A ladder of bounds on the lowest ¹A₁, ³B₂ and ¹B₂ levels of C₃¹⁶⁺ (isosceles triangle with apex angle 120°, R = 0.5 bohr)

Two electrons move in the continuum around fixed nuclei: C(1) and C(3) are each a distance R from C(2), at an angle of 120°, where R = 0.5. In atomic units Ĥ = h₁ + h₂ + 1/r₁₂, with h = −∇²/2 − 6/r_C(1) − 6/r_C(2) − 6/r_C(3). Energies omit the nuclear repulsion, 2·36/0.5 + 36/0.866 ≈ 185.57. The point group is C2v, with C(1) at (0, 0.43, −0.08), C(2) at (0, 0, 0.17) and C(3) at (0, −0.43, −0.08). In each of the sectors ¹A₁ (totally symmetric), ³B₂ (transforming like y) and ¹B₂, the levels are E₀ ≤ E₁ ≤ …, with each multiplet counted once. Enclose E₀.

Bounds are rounded outwards (lower ones and ρ down, upper ones up). Percentage gaps come from the printed numbers.

The simplest bound unites the centres. With the hydrogen-like g_A = −∇²/2 − 18/r_A, h = (1/3)g_C(1) + (1/3)g_C(2) + (1/3)g_C(3), so dropping the repulsion and filling each g's shells gives at least −324 for singlets (1s²) and −202.5 for triplets (1s 2s). The states of h below −8 are counted by the eigenvalues above 1 of its Birman–Schwinger kernel. Expanding that in 1950 Sturmians, with a bound on the rest, shows that eigenvalue number 29 is at most 0.975, so there are only 28: 12×a₁ + 7×b₂ + 6×b₁ + 3×a₂. Gaussian orbitals |i⟩ approximate those, and 3×b₁ + 3×b₂ + 5×a₁ + a₂ more allow for correlation. Bounds on their residuals prove h ≥ Σ eᵢ|i⟩⟨i| − 8(1 − P), where P projects on all 40. These are the main ones used below, with their radius about the centre of charge, their mean inverse distance from each kind of centre (which shows where they sit) and their e:

orbital | √⟨r²⟩ | ⟨1/r_C(1)⟩ | ⟨1/r_C(2)⟩ | e
1a₁ | 0.336 | 2.52 | 5.10 | −43.751
1b₂ | 0.484 | 3.78 | 2.14 | −36.484
2a₁ | 0.472 | 3.25 | 3.70 | −32.286
3a₁ | 0.56 | 1.96 | 2.13 | −21.973
2b₂ | 0.66 | 1.83 | 2.00 | −17.987
3b₂ | 0.94 | 1.51 | 1.33 | −15.326

¹A₁ has 17·18/2 (a₁⊗a₁) + 10·11/2 (b₂⊗b₂) + 9·10/2 (b₁⊗b₁) + 4·5/2 (a₂⊗a₂) = 263 configurations. ³B₂ has 17·10 (a₁⊗b₂) + 9·4 (b₁⊗a₂) = 206 configurations. ¹B₂ has 17·10 (a₁⊗b₂) + 9·4 (b₁⊗a₂) = 206 configurations. Without repulsion a configuration has its bare energy, the sum of its e. A state with an electron outside P is only known to lie above −43.751 − 8 = −51.751, a ceiling on every bound from these orbitals. Bazley's projection restores part of the repulsion: by Cauchy–Schwarz, 1/r₁₂ is at least the operator that is (Q r₁₂ Q)⁻¹ on a set Q of configurations and 0 elsewhere, so that replacement lowers every level.

Alone in Q, a configuration is lifted by 1/⟨r₁₂⟩, which is less than its true ⟨1/r₁₂⟩, while the others stay at their bare energies. The lowest few are:

sector | configuration | bare | ⟨r₁₂⟩ | bare + 1/⟨r₁₂⟩ | ⟨1/r₁₂⟩
¹A₁ | (1a₁)² | −43.751 − 43.751 = −87.502 | 0.4179 | −85.11 | 3.25
¹A₁ | 1a₁ 2a₁ | −43.751 − 32.286 = −76.037 | 0.4777 | −73.94 | 3.25
¹A₁ | (1b₂)² | −36.484 − 36.484 = −72.968 | 0.5971 | −71.29 | 2.67
¹A₁ | 1a₁ 3a₁ | −43.751 − 21.973 = −65.724 | 0.5824 | −64.01 | 2.26
³B₂ | 1a₁ 1b₂ | −43.751 − 36.484 = −80.235 | 0.6480 | −78.69 | 1.75
³B₂ | 1b₂ 2a₁ | −36.484 − 32.286 = −68.770 | 0.7711 | −67.47 | 1.52
³B₂ | 1a₁ 2b₂ | −43.751 − 17.987 = −61.738 | 0.6836 | −60.28 | 1.73
³B₂ | 1a₁ 3b₂ | −43.751 − 15.326 = −59.077 | 0.9379 | −58.01 | 1.27
¹B₂ | 1a₁ 1b₂ | −43.751 − 36.484 = −80.235 | 0.4536 | −78.03 | 2.87
¹B₂ | 1b₂ 2a₁ | −36.484 − 32.286 = −68.770 | 0.4390 | −66.49 | 3.32
¹B₂ | 1a₁ 2b₂ | −43.751 − 17.987 = −61.738 | 0.6659 | −60.24 | 2.00
¹B₂ | 1a₁ 3b₂ | −43.751 − 15.326 = −59.077 | 0.9318 | −58.00 | 1.42

With Q made of all configurations of the lowest orbitals (30 s in all), each sector's first two levels are bounded as follows:

orbitals | size of Q in ¹A₁ | E₀ ≥ | E₁ ≥ | size of Q in ³B₂ | E₀ ≥ | E₁ ≥ | size of Q in ¹B₂ | E₀ ≥ | E₁ ≥
1 | 1 | −85.110 | −76.037 | 0 | −80.235 | −68.770 | 0 | −80.235 | −68.770
2 | 2 | −85.027 | −76.037 | 1 | −78.692 | −68.770 | 1 | −78.031 | −68.770
3 | 4 | −84.874 | −73.686 | 2 | −78.637 | −67.413 | 2 | −77.921 | −66.320
4 | 5 | −84.863 | −73.685 | 2 | −78.637 | −67.413 | 2 | −77.921 | −66.320
6 | 12 | −84.807 | −73.675 | 4 | −78.613 | −67.408 | 4 | −77.896 | −66.277
9 | 18 | −84.794 | −73.664 | 13 | −78.581 | −67.360 | 13 | −77.817 | −66.218
13 | 34 | −84.772 | −73.582 | 21 | −78.580 | −67.351 | 21 | −77.813 | −66.191
28 | 133 | −84.745 | −73.539 | 102 | −78.564 | −67.329 | 102 | −77.775 | −66.115
34 | 192 | −84.689 | −73.494 | 150 | −78.544 | −67.302 | 150 | −77.727 | −65.958
40 | 263 | −84.594 | −73.322 | 206 | −78.521 | −67.274 | 206 | −77.621 | −65.845

For a normalized ψ of K symmetrized correlated Gaussians, λ = ⟨Ĥ⟩ is an upper bound and r = (Ĥ − λ)ψ is the residual. If λ < ρ ≤ E₁, then (Ĥ − E₀)(Ĥ − ρ) ≥ 0, which gives Temple's E₀ ≥ λ − ‖r‖²/(ρ − λ). Even with half its kinetic energy, h is certified to stay above −65. So with T the electrons' kinetic energy and any s > 0, Ĥ + c ≥ (T + s)/2 for c = 130 + s/2. Dividing the product by Ĥ + c discounts the residual's short wavelengths, and gives the weighted bound E₀ ≥ λ − μ(ρ + c)/(ρ − λ) for a certified μ ≥ 2⟨r|(T + s)⁻¹|r⟩. Both norms are rounded up far enough to cover the rounding of λ.

¹A₁ has ρ = −73.33, s = 20 and c = 140:

K | λ | ‖r‖² | μ | Temple's bound | weighted bound | seconds
4 | −83.488 | 576 | 1.52 | −140.2 | −93.465 | 0.3
8 | −84.101 | 461 | 0.601 | −127.0 | −87.822 | 0.6
16 | −84.314 | 220 | 0.136 | −104.4 | −85.140 | 1.2
32 | −84.363 | 133 | 0.0224 | −96.5 | −84.499 | 2.5
64 | −84.3710 | 49.7 | 0.00243 | −88.88 | −84.3857 | 6.2
128 | −84.37181 | 19.7 | 0.000236 | −86.16 | −84.37324 | 19
256 | −84.371888 | 7.46 | 2.54×10⁻⁵ | −85.048 | −84.372042 | 69

In the last row ρ − λ = 11.041888, so the weighted bound subtracts 2.54×10⁻⁵·66.67/11.041888 ≤ 0.000154.

³B₂ has ρ = −67.28, s = 20 and c = 140:

K | λ | ‖r‖² | μ | Temple's bound | weighted bound | seconds
4 | −77.486 | 674 | 1.88 | −143.6 | −90.882 | 0.3
8 | −78.226 | 482 | 0.515 | −122.3 | −81.648 | 0.5
16 | −78.412 | 234 | 0.0996 | −99.5 | −79.063 | 1.1
32 | −78.4498 | 103 | 0.0154 | −87.68 | −78.5501 | 2.2
64 | −78.45522 | 43.1 | 0.00148 | −82.32 | −78.46486 | 5.7
128 | −78.455701 | 13.9 | 0.000147 | −79.70 | −78.456658 | 17
256 | −78.455746 | 6.75 | 1.94×10⁻⁵ | −79.060 | −78.455873 | 65

In the last row ρ − λ = 11.175746, so the weighted bound subtracts 1.94×10⁻⁵·72.72/11.175746 ≤ 0.000127.

¹B₂ has ρ = −65.85, s = 20 and c = 140:

K | λ | ‖r‖² | μ | Temple's bound | weighted bound | seconds
4 | −76.518 | 700 | 1.84 | −142.2 | −89.308 | 0.3
8 | −77.205 | 483 | 0.511 | −119.8 | −80.542 | 0.6
16 | −77.387 | 243 | 0.114 | −98.5 | −78.120 | 1.2
32 | −77.428 | 125 | 0.0201 | −88.3 | −77.557 | 2.3
64 | −77.4356 | 49.9 | 0.00225 | −81.75 | −77.4501 | 5.9
128 | −77.43643 | 21.8 | 0.000226 | −79.32 | −77.43788 | 18
256 | −77.436501 | 7.57 | 2.99×10⁻⁵ | −78.090 | −77.436693 | 65

In the last row ρ − λ = 11.586501, so the weighted bound subtracts 2.99×10⁻⁵·74.15/11.586501 ≤ 0.000192.

Here are the lower bounds together. In brackets is each one's gap to the best upper bound, relative to the ionization energy (the ion's ground energy, from a separate trial function, less this level's upper bound: −43.729 + 84.371 = 40.642 for ¹A₁, −43.729 + 78.455 = 34.726 for ³B₂, −43.729 + 77.436 = 33.707 for ¹B₂).

method | ¹A₁ | ³B₂ | ¹B₂
united centres | −324 (590%) | −202.5 (357%) | −324 (731%)
bare | −87.502 (7.7%) | −80.235 (5.1%) | −80.235 (8.3%)
Bazley, one configuration | −85.110 (1.8%) | −78.692 (0.68%) | −78.031 (1.8%)
Bazley, 40 orbitals | −84.594 (0.55%) | −78.521 (0.19%) | −77.621 (0.55%)
Temple | −85.048 (1.7%) | −79.060 (1.7%) | −78.090 (1.9%)
weighted | −84.372042 (0.00038%) | −78.455873 (0.00037%) | −77.436693 (0.00057%)
E₀ ∈ | [−84.372042, −84.371888] | [−78.455873, −78.455746] | [−77.436693, −77.436501]

³B₂ − ¹A₁ is in [5.916015, 5.916296], and the first row whose bound on ³B₂ proves that order is "bare". ¹B₂ − ¹A₁ is in [6.935195, 6.935541], and the first row whose bound on ¹B₂ proves that order is "bare". Adding at least 185.569 for the centres puts ¹A₁ above 101.196, at least 137.196 above separated ground-state C⁵⁺ + C⁵⁺ + C⁶⁺ (−18 − 18 = −36). Adding at least 185.569 for the centres puts ³B₂ above 107.113, at least 143.113 above separated ground-state C⁵⁺ + C⁵⁺ + C⁶⁺. The lowest triplet is ³B₂, as the same methods give ³A₁ ≥ −74.141, ³B₁ ≥ −64.754 and ³A₂ ≥ −58.983. The last trial functions have these means, which are not bounds (Σ runs over the electrons, and equivalent centres are averaged):

state | kinetic energy | r₁₂ | 1/r₁₂ | Σ1/r_C(1) | Σ1/r_C(2)
¹A₁ | 32.549 | 0.454 | 2.935 | 5.193 | 9.590
³B₂ | 38.348 | 0.663 | 1.708 | 6.342 | 7.067
¹B₂ | 38.672 | 0.482 | 2.636 | 6.144 | 7.502